3-state Potts model on the simple cubic lattice, with J₁, J₂ and J₄

The infinite simple cubic lattice consists of the integer points (x, y, z), with metric R² = x² + y² + z². Each site has one of 3 colours s, and H = Σ J δ(sᵢ, sⱼ), counting each pair once, with couplings labelled by symmetry class.

class | R² | example | pairs per site
1 | 1 | (0,0,0) to (1,0,0) | 3
2 | 2 | (0,0,0) to (1,1,0) | 6
4 | 4 | (0,0,0) to (2,0,0) | 3

Bound the ground-state energy per site, E₀, for (J₁, J₂, J₄) = (−4, 1, 1), (−5, 2, 2), (4, 3, 2), (4, 3, 1), (−10, 7, 2) and (4, 3, −1).

With spatial averages P = ⟨δ(sᵢ, sⱼ)⟩, the energy per site is E = 3J₁P₁ + 6J₂P₂ + 3J₄P₄. An inequality that holds in every state of a small cluster can be averaged over all the cluster's symmetry images. That makes it a linear constraint on these moments in any configuration, periodic or not. Below, a, b, c, … are the values on a cluster's sites, in order, and brackets give the classes of their pairs. Each step adds a constraint that the last optimum violates, and minimizes E again. The steps were picked from a wider search, with the final certificate known.

For (−4, 1, 1), E = −12P₁ + 6P₂ + 3P₄. Term by term, E ≥ −12 at the moments (P₁, P₂, P₄) = (1, 0, 0).
On the right triangle a (0,0,0), b (1,0,0), c (0,1,0) [ab, ac in class 1; bc in 2], weights −1, 1, 1 give ⟨Σ N²⟩ = 3 − 4P₁ + 2P₂ ≥ 1, or L₁ = 1 − 2P₁ + P₂ ≥ 0. Here N is the total weight of the sites of one colour, and 3 integers with a given sum have the least Σ N² when as equal as possible. It was −1 at the last optimum; now linear programming gives E ≥ −6 at (1, 1, 0).
On the straight row a (0,0,0), b (1,0,0), c (2,0,0) [ab, bc in 1; ac in 4], weights 1, −1, 1 give ⟨Σ N²⟩ = 3 − 4P₁ + 2P₄ ≥ 1, or L₂ = 1 − 2P₁ + P₄ ≥ 0. It was −1, but (1/2, 0, 0) still reaches −6.
On the tetrahedron a (0,0,0), b (1,0,0), c (0,1,0), d (0,0,1) [ab, ac, ad in 1; bc, bd, cd in 2], weights −1, 1, 1, 1 give ⟨Σ N²⟩ = 4 − 6P₁ + 6P₂ ≥ 1+1, or L₃ = 1 − 3P₁ + 3P₂ ≥ 0. It was −1/2; now E ≥ −5 at (2/3, 1/3, 1/3).
On the centred square a (0,−1,0), b (−1,0,0), c (0,0,0), d (1,0,0), e (0,1,0) [ac, bc, cd, ce in 1; ab, ad, be, de in 2; ae, bd in 4], weights 1, 1, −2, 1, 1 give ⟨Σ N²⟩ = 8 − 16P₁ + 8P₂ + 4P₄ ≥ 1+1, or L₄ = 3 − 8P₁ + 4P₂ + 2P₄ ≥ 0. It was −1/3; now E ≥ −9/2 at (3/4, 1/2, 1/2).
The certificate is E + 9/2 = (3/2)L₄, in which no term is negative. From above, a search of periodic cells suggests colour 1 where 3y + 2z ≡ 0, 1, 3, 10 mod 12; colour 2 for 6, 8, 9, 11; otherwise colour 3 (12-site cell). Per cell 24 of 36, 30 of 72 and 12 of 36 pairs are alike, and the moments are (2/3, 5/12, 1/3), so E₀ = −9/2.
Relative to the ordering energy (a uniformly random configuration’s energy minus this one’s), −1 + 9/2 = 7/2, the gap went 214%, 43%, 43%, 14%, 0, and dropping one constraint reopens it to 14% (L₄). The simpler choice of colour 1 where z ≡ 0, 1 mod 4; otherwise colour 2 (4-site cell) has moments (5/6, 2/3, 2/3), so the certificate's nonzero term is L₄ = 1/3, and it lies (3/2)·(1/3) = 1/2 above the lower bound.

For (−5, 2, 2), E = −15P₁ + 12P₂ + 6P₄. With L₁ to L₄, E ≥ −21/4 at (5/12, 1/12, 0).
On a (−1,0,0), b (0,0,0), c (1,0,0), d (0,1,0) [ab, bc, bd in 1; ad, cd in 2; ac in 4], weights 1, −1, 1, 1 give ⟨Σ N²⟩ = 4 − 6P₁ + 4P₂ + 2P₄ ≥ 1+1, or L₅ = 1 − 3P₁ + 2P₂ + P₄ ≥ 0. It was −1/12; now E ≥ −5 at (1/3, 0, 0).
On the square a (0,−1,0), b (−1,0,0), c (1,0,0), d (0,1,0) [ab, ac, bd, cd in 2; ad, bc in 4], unit weights give ⟨Σ N²⟩ = 4 + 8P₂ + 4P₄ ≥ 4+1+1, or L₆ = −1 + 4P₂ + 2P₄ ≥ 0. It was −1; now E ≥ −9/2 at (1/2, 1/6, 1/6).
On a (0,−1,0), b (−1,0,0), c (1,0,0), d (0,1,0), e (0,0,1) [ab, ac, ae, bd, be, cd, ce, de in 2; ad, bc in 4], unit weights give ⟨Σ N²⟩ = 5 + 16P₂ + 4P₄ ≥ 4+4+1, or L₇ = −1 + 4P₂ + P₄ ≥ 0. It was −1/6, but (1/2, 1/4, 0) still reaches −9/2.
On the centred octahedron a (0,0,−1), b (0,−1,0), c (−1,0,0), d (0,0,0), e (1,0,0), f (0,1,0), g (0,0,1) [ad, bd, cd, de, df, dg in 1; ab, ac, ae, af, bc, be, bg, cf, cg, ef, eg, fg in 2; ag, bf, ce in 4], weights 1, 1, 1, −2, 1, 1, 1 give ⟨Σ N²⟩ = 10 − 24P₁ + 24P₂ + 6P₄ ≥ 4+1+1, or L₈ = 2 − 12P₁ + 12P₂ + 3P₄ ≥ 0. It was −1; now E ≥ −7/2 at (1/2, 1/3, 0).
The certificate is E + 7/2 = (3/2)L₂ + L₈ + (3/2)P₄. Take colour 1 where 2x + 3y − 2z ≡ 0, 1, 3, 10 mod 12; colour 2 for 6, 8, 9, 11; otherwise colour 3 (12-site cell). Per cell 18 of 36, 24 of 72 and 0 of 36 pairs are alike, which matches the optimum, so E₀ = −7/2.
Relative to the ordering energy, 1 + 7/2 = 9/2, the gap went 39%, 33%, 22%, 22%, 0, and dropping one constraint reopens it to 5.6% (L₂) or 22% (L₈). For general couplings the multipliers are (−3J₁ − 6J₂)/2 on L₂, J₂/2 on L₈ and (3J₁ + 3J₂ + 6J₄)/2 on P₄. Varying J₄ alone, the proof holds for J₄ ≥ 3/2. Below 3/2 the structure is beaten by colour 1 where 3y + 2z ≡ 0, 1, 3, 10 mod 12; colour 2 for 6, 8, 9, 11; otherwise colour 3 (12-site cell), with moments (2/3, 5/12, 1/3).

For (4, 3, 2), E = 12P₁ + 18P₂ + 6P₄. With L₁ to L₈, E ≥ 9/2 at (0, 1/4, 0).
On the square a (0,0,0), b (1,0,0), c (0,1,0), d (1,1,0) [ab, ac, bd, cd in 1; ad, bc in 2], unit weights give ⟨Σ N²⟩ = 4 + 8P₁ + 4P₂ ≥ 4+1+1, or L₉ = −1 + 4P₁ + 2P₂ ≥ 0. It was −1/2; now E ≥ 6 at (1/8, 1/4, 0).
On a (−1,0,0), b (0,0,0), c (1,0,0), d (0,1,0), e (0,0,1) [ab, bc, bd, be in 1; ad, ae, cd, ce, de in 2; ac in 4], unit weights give ⟨Σ N²⟩ = 5 + 8P₁ + 10P₂ + 2P₄ ≥ 4+4+1, or L₁₀ = −2 + 4P₁ + 5P₂ + P₄ ≥ 0. It was −1/4; now E ≥ 27/4 at (3/16, 1/4, 0).
On the sites of L₄, unit weights give ⟨Σ N²⟩ = 5 + 8P₁ + 8P₂ + 4P₄ ≥ 4+4+1, or L₁₁ = −1 + 2P₁ + 2P₂ + P₄ ≥ 0. It was −1/8; now E ≥ 36/5 at (1/5, 1/5, 1/5).
On the sites of L₈, unit weights give ⟨Σ N²⟩ = 7 + 12P₁ + 24P₂ + 6P₄ ≥ 9+4+4, or L₁₂ = −5 + 6P₁ + 12P₂ + 3P₄ ≥ 0. It was −4/5; now E ≥ 8 at (1/12, 1/3, 1/6).
The certificate is E − 8 = 3L₁₁ + L₁₂. Take colour 1 where 2x + 2y − z ≡ 0, 1 mod 6; colour 2 for 2, 3; otherwise colour 3 (6-site cell). Per cell 3 of 18, 12 of 36 and 0 of 18 pairs are alike, and the moments are (1/6, 1/3, 0), so E₀ = 8.
Relative to the ordering energy, 12 − 8 = 4, the gap went 88%, 50%, 31%, 20%, 0, and dropping one constraint reopens it to 8.3% (L₁₁) or 20% (L₁₂). The simpler choice of colour 1 where x + y − z ≡ 0 mod 3; colour 2 for 1; otherwise colour 3 (3-site cell) has moments (0, 1/2, 0), so the certificate's nonzero term is L₁₂ = 1, and it lies 1 above the lower bound.

For (4, 3, 1), E = 12P₁ + 18P₂ + 3P₄. With L₁ to L₁₂, E ≥ 20/3 at (2/9, 1/18, 1).
On the regular tetrahedron a (0,0,0), b (1,1,0), c (1,0,1), d (0,1,1) [all pairs in class 2], unit weights give ⟨Σ N²⟩ = 4 + 12P₂ ≥ 4+1+1, or L₁₃ = −1 + 6P₂ ≥ 0. It was −2/3; now E ≥ 7 at (1/6, 1/6, 2/3).
The certificate is E − 7 = (3/2)L₉ + L₁₂ + (1/2)L₁₃. Take colour 1 where 5x + 6y − z ≡ 0, 1, 3, 10 mod 12; colour 2 for 2, 4, 5, 7; otherwise colour 3 (12-site cell). Per cell 6 of 36, 12 of 72 and 24 of 36 pairs are alike, which matches the optimum, so E₀ = 7.
Relative to the ordering energy, 11 − 7 = 4, the gap went 8.3%, 0, and dropping one constraint reopens it to 13% (L₉), 13% (L₁₂) or 8.3% (L₁₃). As P₁ = 1/6 + (1/4)L₉ − (1/12)L₁₃, any configuration within ε of E₀ has 1/6 − (1/6)ε ≤ P₁ ≤ 1/6 + (1/6)ε.

For (−10, 7, 2), E = −30P₁ + 42P₂ + 6P₄. With L₁ to L₁₃, E ≥ −4 at (1/2, 1/6, 2/3).
The certificate is E + 4 = 2L₃ + 2L₈ + 2L₁₃. Take colour 1 where 3y + z ≡ 0, 1 mod 6; colour 2 for 4, 5; otherwise colour 3 (6-site cell). Per cell 9 of 18, 6 of 36 and 12 of 18 pairs are alike, which matches the optimum, so E₀ = −4.
Relative to the ordering energy, 6 + 4 = 10, dropping one constraint reopens the gap to 5.0% (L₃), 23% (L₈) or 10% (L₁₃). For general couplings the multipliers are −J₁ − 4J₄ on L₃, J₄ on L₈ and (J₁ + 2J₂)/2 on L₁₃. Varying J₄ alone, the proof holds for 0 ≤ J₄ ≤ 5/2.

For (4, 3, −1), E = 12P₁ + 18P₂ − 3P₄. With L₁ to L₁₃, E ≥ 2 at (1/6, 1/6, 1).
The certificate is E − 2 = 3L₉ + 2L₁₃ + 3(1 − P₄). Take colour 1 at (0,0,0); colour 2 at (0,0,1); otherwise colour 3, with periods (1,1,1), (1,−1,1), (−1,1,1) (4-site cell). Per cell 2 of 12, 4 of 24 and 12 of 12 pairs are alike, which matches the optimum, so E₀ = 2.
Relative to the ordering energy, 9 − 2 = 7, dropping one constraint reopens the gap to 21% (L₉) or 19% (L₁₃). As P₁ = 1/6 + (1/4)L₉ − (1/12)L₁₃, any configuration within ε of E₀ has 1/6 − (1/24)ε ≤ P₁ ≤ 1/6 + (1/12)ε.

The searches whose results were kept took 0.4 s.